Searching for the best lower bound from a fixed number of operators: 4 electrons in 4 orbitals of SiN⁺ at 2.20 Å

SiN⁺, with its nuclei 2.20 Å apart along z. We keep 4 electrons in 4 localized ROHF/cc-pVDZ orbitals of the triplet, and freeze the other 16. Filled in the mean field: 1 = πx(Si–N). Half filled: 2 = σ(Si–N), 3 = py(N). Empty: 4 = πx*(Si–N).

Let a_p and b_p remove an up and a down electron from orbital p, and E_pq = a_p†a_q + b_p†b_q. Then H = Σ h_pq E_pq + ½ Σ (pq|rs) (E_pq E_rs − δ_qr E_ps) is defined by these rounded integrals, with h_pq = h_qp and (pq|rs) = (qp|rs) = (rs|pq). Any others are set to zero. That can drop small repulsion integrals, apart from their mean field, which we add to h. With that and the rounding, this H is only a model of the active space. Energies are in millihartree.
h11 = −2065, h22 = −2171, h33 = −2256, h44 = −1400, h14 = 394
(11|11) = 505, (11|22) = 476, (11|33) = 519, (11|44) = 320, (22|22) = 552, (22|33) = 539, (22|44) = 311, (33|33) = 664, (33|44) = 304, (44|44) = 345
(12|12) = 26, (13|13) = 26, (14|14) = 100, (23|23) = 32, (24|24) = 12, (34|34) = 8
(11|14) = −131, (22|14) = −120, (33|14) = −155, (44|14) = 7
(12|24) = −11, (13|34) = −13

E₀ is the lowest energy of this finite-basis H for 4 electrons with total spin 1. ⟨H⟩ is linear in the moments γ_pq = ⟨E_pq⟩ and Γ(pq|rs) = ⟨E_pq E_rs⟩ − δ_qr γ_ps, the spin-free one- and two-electron reduced density matrices (RDMs). As H is real, we can take the state to be real, with γ_pq = γ_qp and Γ(pq|rs) = Γ(rs|pq) = Γ(qp|sr). Minimizing ⟨H⟩ over all values of the moments that meet a chosen set of necessary conditions is a semidefinite program, and gives a lower bound (the variational 2-RDM method, or bootstrap).

Our operators are the excitations E_pq, the triplet excitations M_pq = √6 b_p†a_q, the singlet pairs S_pq = b_q a_p + b_p a_q, the triplet pairs T_pq = √6 a_q a_p, the hole pairs S† and T†, and c_p = √2 a_p and c†. The square roots only clear fractions. Averaging a state over all directions of its spin leaves γ and Γ unchanged, so we always do so, for trial states too. Then γ and Γ determine the averages of our operators' products. Normal ordering gives
⟨E_pq†E_rs⟩ = δ_pr γ_qs + Γ(qp|rs)
⟨M_pq†M_rs⟩ = 3δ_pr γ_qs − Γ(qp|rs) − 2Γ(qs|rp)
⟨S_pq†S_rs⟩ = Γ(pr|qs) + Γ(ps|qr)
For holes, add 2δ_pq w_rs + 2δ_rs w_pq − δ_ps w_rq − δ_rq w_ps to each Γ(pq|rs), where w = δ − γ.

The N-representability conditions that we impose are:
- Sum rules, two for the number of electrons and one for the total spin: R = Σ γ_pp − 4, R_pq = Σ_r Γ(pq|rr) − 3γ_pq and V = Σ Γ(pq|qp) + 4 are zero.
- Box bounds: 0 ≤ γ_pp ≤ 2, 0 ≤ Γ(pp|qq) ≤ 4, and any other γ is within ±1 and Γ within ±2.
- ⟨A†A⟩ ≥ 0 for each single operator A above.
- The square O†O has ⟨O†O⟩ ≥ 0 for every real combination O of the operators in a chosen basis, so that their moment matrix ⟨A†B⟩ is positive semidefinite. It has a block for each type of operator, and the constant 1 counts as type E. Complete blocks give the P (S, T), Q (S†, T†) and G (E, M) conditions.

This H is small enough to diagonalize, so we do that first. To make a trial state, we take the main kets of the exact lowest state, and optimize and round their amplitudes. This trial state, which we don't normalize, gives an upper bound. In its kets, pq creates the singlet pair a_p†b_q† + a_q†b_p†, pp creates a_p†b_p†, and a lone p creates a_p†.
ψ = 20|11 2 3⟩ − 7|44 2 3⟩ + 5|34 1 2⟩ − 4|24 1 3⟩
Its energy is U ≈ −5650.947. The orbitals hold 1.61, 1.00, 1.00 and 0.39 electrons. By the gap we mean U minus the lower bound, and by a gain or loss a rise or fall of the lower bound. We also solve with complete blocks beforehand, and use that bound and E₀ to judge our progress and decide when to stop.

We start with the operators that come nearest to annihilating ψ, those whose ⟨A†A⟩ in ψ is under 0.7 times its average over all states with this number and spin:
Block E: E12, E13, E14, E23, E32, E44
Block M: M11, M12, M13, M14, M24, M34, M44
Block S: S14, S22, S23, S33, S44
Block S†: all but S24†, S34† and S44†
Block T: T14, T24, T34
Block T†: T12†, T13†, T14†
Block c: c4
Block c†: c1†
The bound is then −6086.

We may add 15 operators, and want the smallest gap. We first choose them greedily. At each step we look for single operators or small groups that would rule out the current minimizer, and shortlist them, mainly by cheap estimates that use ψ. We try each candidate by solving again, and keep the one that raises the bound most per operator. Those that we show or work through are picked afterwards: the winner, and a sample that favours large gains and violations. Choices are made before rounding, and ties or very near ties are broken arbitrarily. Gains, losses and computed bounds follow from the rounded gaps, so a very small gain or loss shows as zero. Moments, matrix entries, weights and other diagnostics are each rounded from unrounded values, so they can disagree in the last digits, or show as zero when small. Numbers are computed in floating point unless they are called proved. Proved bounds are rounded outwards, and the windows between them come from the printed numbers. By the minimizer we mean the optimal moments, taken near their analytic centre if they aren't unique.

The dual solution is a certificate: it writes ⟨H⟩ as the bound plus nonnegative terms, such as weighted squares. A term's slack is its value in ψ, so the slacks add up to the gap and show where the bound, or ψ, falls short. In a tight certificate, an operator's square can therefore have a large weight only if the operator nearly annihilates ψ. A certificate's split into squares isn't unique, so squares that we quote in different places can come from different splits.

Step 1. The gap is 435. We try 23 candidates, and show 13.
Terms with most slack, taking at most one from each block: 100(2 + Γ(14|14)) has 151; 47(2 − Γ(14|33)) has 84; 23(2 + Γ(14|22)) has 51.
(a) The minimizer has Γ(14|14) = −2 (−0.49 in ψ; coefficient 100 in ⟨H⟩, counting every term with this moment), γ11 = 0.99, γ44 = 0.07, Γ(11|44) = 0.09 and Γ(14|41) = −0.05. For O = M14 − 0.8 M41,
⟨O†O⟩ = [3γ44 − 2Γ(11|44) − Γ(14|41)] + 0.64[3γ11 − 2Γ(11|44) − Γ(14|41)] + 4.8Γ(14|14) = 0.08 + 1.82 − 9.60 = −7.70, against 1.3 in ψ.
Adding M41 would constrain Γ(14|14), whose box-bound term has slack 151. It gains 169.
(b) The minimizer has Γ(11|11) = 0 (1.40 in ψ) and Γ(44|44) = 0.03. For O = S11 + S44,
⟨O†O⟩ = 2Γ(11|11) + 2Γ(44|44) + 4Γ(14|14) = 0.00 + 0.06 − 8.00 = −7.94, against 1.2 in ψ.
Adding S11 would constrain Γ(14|14), whose box-bound term has slack 151. It gains 195.
(c) The minimizer has Γ(14|33) = 2 (0.20 in ψ; coefficient −310 in ⟨H⟩), Γ(13|34) = 2 (0.35 in ψ; coefficient −26 in ⟨H⟩), γ14 = −0.05, Γ(11|33) = 0.98, Γ(13|31) = −0.98, Γ(33|44) = 0.08 and Γ(34|43) = 0.04. For O = M34 + 0.9 M31,
⟨O†O⟩ = [3γ44 − 2Γ(33|44) − Γ(34|43)] + 0.81[3γ11 − 2Γ(11|33) − Γ(13|31)] + 1.8[3γ14 − Γ(13|34) − 2Γ(14|33)] = 0.01 + 1.61 − 11.07 = −9.45, against 2.1 in ψ.
Adding M31 would constrain Γ(14|33) and Γ(13|34), whose box-bound terms have slack 84 + 43 = 127. It gains 111.
Gains from other candidates: E22 → 33; E22, E33 and E41 → 303; E22 and E41 → 160; E33 and E41 → 301; E41 → 143; E42 → 14; M21 → 19; M33 → 72; S34† → 98; T12 → 78.
We keep S11, which takes a singlet pair from πx(Si–N). To see why S44 and S11 go together, note that S44|44 2 3⟩ = S11|11 2 3⟩. These kets have amplitudes −7 and 20 in ψ, so they cancel in S44 + 0.35 S11. Its square averages to 0 in ψ, against 0.34 for S44 alone. The new certificate has S11 in the square of S44 + 0.45 S11 + 0.21 S14 + 0.15 S33 + …, with weight 56, and its cross terms with S11 supply all of the coefficient 100 of Γ(14|14) in ⟨H⟩.

In tables, O combines the new operators, and perhaps some already in the basis, so that its square has a negative average at the minimizer.

Step 2. The gap is 239.5. We try 21 candidates, and show 10.
Terms with most slack: 57(2 − Γ(14|33)) has 103; 26(2 − Γ(13|34)) has 43; 22(2 − Γ(12|24)) has 37.
The minimizer has Γ(14|33) = 2 (0.20 in ψ; coefficient −310 in ⟨H⟩), Γ(13|34) = 2 (0.35 in ψ; coefficient −26 in ⟨H⟩), γ33 = 0.90, Γ(11|33) = 0.83, Γ(13|31) = −0.60, Γ(33|44) = 0.56 and Γ(34|43) = −0.17. For O = M13 + M43,
⟨O†O⟩ = [3γ33 − 2Γ(11|33) − Γ(13|31)] + [3γ33 − 2Γ(33|44) − Γ(34|43)] − 2[Γ(13|34) + 2Γ(14|33)] = 1.64 + 1.75 − 12.00 = −8.61, against 1.3 in ψ.
Adding M43 would constrain Γ(14|33) and Γ(13|34), whose box-bound terms have slack 103 + 43 = 146. It gains 92.4.
Other candidates:
add | O | ⟨O†O⟩ | in ψ | gain
E22, E33, E41 | E33 − E41 − 0.7 E22 | −5.2 | 1.5 | 141.3
E22, E41 | E14 + 0.8 E22 + 0.7 E41 | −3.6 | 1.6 | 35.1
E33 | E14 − 0.9 E33 | −2.6 | 0.75 | 113.1
E33, E41 | E33 − 0.9 E14 − 0.7 E41 | −5.2 | 0.74 | 125.6
M31 | M34 + 0.8 M31 | −7.5 | 1.7 | 86.6
M33 | M14 + 0.8 M33 | −7.3 | 1.3 | 63.0
S13, S34 | S13 − S34 | −7.4 | 0.07 | 92.2
S34† | S13† − 0.9 S34† | −6.2 | 0.35 | 91.2
T24† | T12† − T24† | −6.4 | 1.5 | 67.9
We keep E33, which counts the electrons in py(N).

Steps 3 to 8, showing only what we keep:
step | gap | add | O | ⟨O†O⟩ | in ψ | gain
3 | 126.4 | S34† | S13† − 0.8 S34† | −3.5 | 0.24 | 56.9
4 | 69.5 | M22 | M14 + 0.9 M22 | −4.6 | 1.8 | 29.9
5 | 39.6 | E22 | E14 − 0.8 E33 + 0.7 E22 | −1.3 | 0.28 | 17.3
6 | 22.31 | S24† | S12† − 0.5 S24† | −0.33 | 0.063 | 4.83
7 | 17.48 | E41 | E14 − 0.4 E33 + 0.4 E41 | −0.14 | 0.10 | 4.26
8 | 13.22 | S44† | S11† + 0.3 S44† | −0.23 | 0.007 | 2.99

With 8 operators added, the bound is −5661.18 and the gap is 10.23. We stop here, because the gap is already small enough. From now on we allow only 8 operators, instead of 15.

Later choices can make earlier ones redundant, so we next try swaps. We take out each of the added operators in turn, try up to 20 likely others in its place, and list the best of them. For up to seven rounds we make the best swap, unless it gains very little. After the first round, a table may show only the best swap and a random sample of the others.

Swap 1. The gap is 10.23.
Slack in each block or other part of the certificate, leaving out any that rounds to zero: E 1.7, M 6.2, S 0.3, S† 2.0.
take out | gap without it | put in | gap then
E22 | 24.89 | 1 | 14.18
E33 | 79.2 | 1 | 13.09
E41 | 13.27 | M33 | 12.69
M22 | 11.59 | M33 | 10.41
S11 | 38.2 | M41 | 31.0
S24† | 16.32 | M33 | 14.51
S34† | 55.5 | E43 | 14.06
S44† | 13.22 | 1 | 12.50
These swaps would gain very little, if anything, so we stop.

A greedy search favours the blocks that it has already opened. So for each block that lacks more than 4 operators at the start, we also try filling it first, and using the others only once it stops gaining. In both stages we undo any last steps that gain little per operator. These are the operators picked, with the gap after each:
Block E first: E33 and E41 → 133.6; E43 → 94.8; E21 and E24 → 47.7; E22 → 43.6; E31 and E34 → 41.4.
Block M first: M41 → 265.8; M31 → 138.6; M22 → 116.0; M21 → 106.6; M43 → 95.7; M33 → 92.2; E33 → 52.0; E41 → 39.3.
Block S first: S11 → 239.5; S13 and S34 → 147.3; E33 → 70.0; T24† → 44.9; E22 → 36.5; S24† → 20.42; E41 → 14.93.
We also try a beam search, with a tighter shortlist. It extends each basis by only its most promising candidates, and keeps the best four such bases of each size, counting those with equal gaps as one. It ends with the same operators as the greedy search.

We can also work downwards, by completing blocks and then repeatedly dropping the new operators that the certificate needs least, until few enough are left:
blocks completed | new operators | gap with them all | left after pruning | gap
all | 40 | 7.33 | 1, E31, E33, E34, E41, S11, S24†, S44† | 15.86
We also try completing block E or block M, but even that doesn't beat the greedy choice, so we don't prune them.

The greedy choice is still the best that we kept, with a gap of 10.23.

Completing every block, which gives all of P, Q and G, would leave a gap of 7.33. Adding the T1 and T2 conditions as well, ⟨O†O + OO†⟩ ≥ 0 for every cubic O, would leave 0.185.

For a proof in whole numbers, we take the conditions that we chose, and leave out operators or split blocks wherever that loses little. We then search for whole numbers near their sum-of-squares certificate for 10⟨H⟩, by lattice reduction and simulated annealing, having found nothing good enough for 2⟨H⟩ or 4⟨H⟩. Each Gram matrix Z below is given by its lower triangle. It is positive semidefinite, since in Gaussian elimination every pivot is positive, and so Σ Z_AB ⟨A†B⟩ ≥ 0.

E33: 233
E14: −177 214
E44: −170 149 131
E22: −117 74 81 62
E41: −45 62 40 17 19
Pivots: 233, 80, 2.0, 0.25, 0.15

M44: 95
M14: −77 63
M22: −21 17 5
Pivots: 95, 0.59, 0.36

S14: 802
S44: 434 709
S11: −16 183 78
S33: −38 7 12 23
S22: −16 16 10 5 3
Pivots: 802, 474, 0.21, 20, 0.56

S11†: 148
S22†: 55 130
S33†: 53 75 48
S14†: −40 −39 −27 18
S44†: 36 14 13 −10 9
Pivots: 148, 110, 1.1, 1.7, 0.17

S12†: 250
S24†: −76 26
Pivots: 250, 2.9

S13†: 250
S34†: −130 70
Pivots: 250, 2.4

Single squares, with |O|² = O†O: 310|S23†|²
Sum rules: −13355 R + 2068 R11 − 2396 R14 + 2442 R22 + 2872 R33 + 438 R44 + 5 V
Subtract the averages of all these from 10⟨H⟩. For example, these coefficients of 10⟨H⟩ split as follows:
γ14: 7880 = 80 (E) + 612 (S†) + 7188 (sum rules)
Γ(11|14): −2620 = −64 (S) − 160 (S†) − 2396 (sum rules)
Γ(14|14): 1000 = 124 (E) + 732 (S) + 144 (S†)
Γ(14|22): −2400 = 182 (E) − 34 (M) − 152 (S†) − 2396 (sum rules)
Γ(14|33): −3100 = −444 (E) − 260 (S†) − 2396 (sum rules)
The remainder is −56628 + 68Γ(33|33), which by the box bounds is at least −56628.
So E₀ ≥ −56628/10. The computed bound was −5661.18, so this shorter proof gives up 1.62.

With the trial state, we have proved −5662.80 ≤ E₀ ≤ −5650.94, a window of 11.86. Our earlier diagonalization gave E₀ ≈ −5651.12, so the lower bound is off by 11.68 and the upper by 0.18.